Closed-walk bounds for the Γ-matrix Kitaev model on the hexagonal pyrochlore lattice, K = (1, 1)

Eight-level systems, each with seven anticommuting Hermitian matrices Γ that square to 1, sit on the infinite hexagonal pyrochlore lattice (corner-sharing tetrahedra on the sites of hexagonal diamond). Its 3D cell has eight sites (A1 to A6, B1, B2), and A2(1,1,0) is A2 shifted by (1,1,0) cells. Each cell's 24 bonds form two symmetry classes:
class 1, K₁ = 1: A1–A2, A1–A2(1,1,0), A1–A3, A1–A3(1,0,0), A2–A3, A2–A3(0,−1,0), A4–A5, A4–A5(0,1,0), A4–A6, A4–A6(1,1,0), A5–A6, A5–A6(1,0,0) (making sheets)
class 2, K₂ = 1: A1–B1(1,0,0), A1–B2, A2–B1(0,−1,0), A2–B2, A3–B1, A3–B2, A4–B1, A4–B2(0,1,1), A5–B1, A5–B2(0,0,1), A6–B1, A6–B2(−1,0,1) (making a connected net)
A site uses a different Γ for each of its bonds in H = Σ K ΓᵢΓⱼ. Bound the ground-state energy per site, e, without assuming a flux sector.

Bounds are rounded outwards (lower ones down, upper ones up), and any percentage after “over” down. Gaps come from the printed bounds.

Kitaev's mapping turns H into free Majorana fermions with conserved bond signs uᵢⱼ = −uⱼᵢ = ±1. For the best signs, e = −⟨|ε|⟩/2, averaged over the eigenvalues ε of Mᵢⱼ = iKuᵢⱼ. Row sums show |ε| ≤ 6. The moments μₙ = ⟨εⁿ⟩ count closed walks, and odd loops cancel against their reverses. Let w₁, w₂, w₃ be the mean product of iu around these loops, from −1 (π flux) to 1:
w₁: A1–A2–A3–B2, twelve squares a cell
w₂: A1–A3–B1–A5–A6(1,0,0)–B1(1,0,0), six hexagons a cell
w₃: A1–A3–A2(0,1,0)–A1(0,1,0)–A3(1,1,0)–A2(1,1,0), two hexagons a cell
With ΣK² = 6 at A1 and 6 at B1,
  μ₂ = 6
  μ₄ = 66 + 12w₁
  μ₆ = 864 + 324w₁ + 9w₂ + 3w₃
  μ₈ = 12318 + 6936w₁ + 360w₂ + 120w₃ + 1464v
where −1 ≤ v ≤ 1 averages the 660 further loops a cell that 8 steps can trace.

Cauchy–Schwarz gives e ≥ −√μ₂/2 ≥ −1.2248. An even polynomial that touches t = |ε| from above at 3/2 and 7/2 uses more:
  53361 + 36892t² − 2192t⁴ + 64t⁶ − 84000t = (2t − 3)²(2t − 7)²(121 + 40t + 4t²) ≥ 0.
Averaging gives 84000⟨|ε|⟩ ≤ 185337 − 5568w₁ + 576w₂ + 192w₃, which is at most 191673, at w₁ = −1, w₂ = 1 and w₃ = 1. So e ≥ −63891/56000 > −1.1410.

For a trial sector, take u = 1 along each bond as listed, but −1 on A1–A2(1,1,0), A1–A3, A2–A3, A4–A5(0,1,0), A4–A6, A5–A6(1,0,0), A1–B2, A2–B1(0,−1,0) and A3–B1, repeated in every cell. Then w₁ = −1, w₂ = 1 and w₃ = 1, and this sector has μ₄ = 54 and μ₆ = 552. Hölder's inequality gives e ≤ −√(μ₂³/μ₄)/2 ≤ −1.0000, and polynomials under |ε| of degree 8 and 32 give −1.0887 and −1.1208. An uncertified band sum is −1.1223.

Any even polynomial above |ε| on [0, 6] bounds e from below once every loop is given its worst flux. A linear program picks one of each degree, and Sturm's theorem checks it. The last two columns describe the uncertified optimum, and like the gap they use the loop relations.
degree | loop types | e ≥ | with loop relations | relative gap to −1.1208 | touches at t | w₁, w₂, w₃
2 | 0 | −1.2248 | −1.2248 | 9.3% | 2.4 | –
4 | 1 | −1.1980 | −1.1980 | 6.9% | 2.3, 6.0 | −1
6 | 3 | −1.1384 | −1.1384 | 1.6% | 1.4, 3.3 | −1, 1, 1
8 | 43 | −1.1384 | −1.1367 | 1.4% | 1.4, 3.2, 6.0 | −1, 1, 1
10 | 422 | −1.1384 | −1.1310 | 0.91% | 1.3, 2.9, 3.6 | −0.98, 0.99, 1
The 5467 loop relations at degree 10 are among the linear inequalities that follow when two loops' signs fix that of a third.

The best lower bound is the table's entry for degree 10 with loop relations, from a separate polynomial that isn't printed. So −1.1310 ≤ e ≤ −1.1208. At degree 10 with the loop relations, w₁ ≥ −0.45 would force e ≥ −1.1205, so over 72% of those squares have π flux; and w₂ ≤ −0.77 would force e ≥ −1.1207, so over 11% of those hexagons have zero flux. The 0.0102 between the bounds is too wide for this energy argument to fix the sign of w₂ or w₃.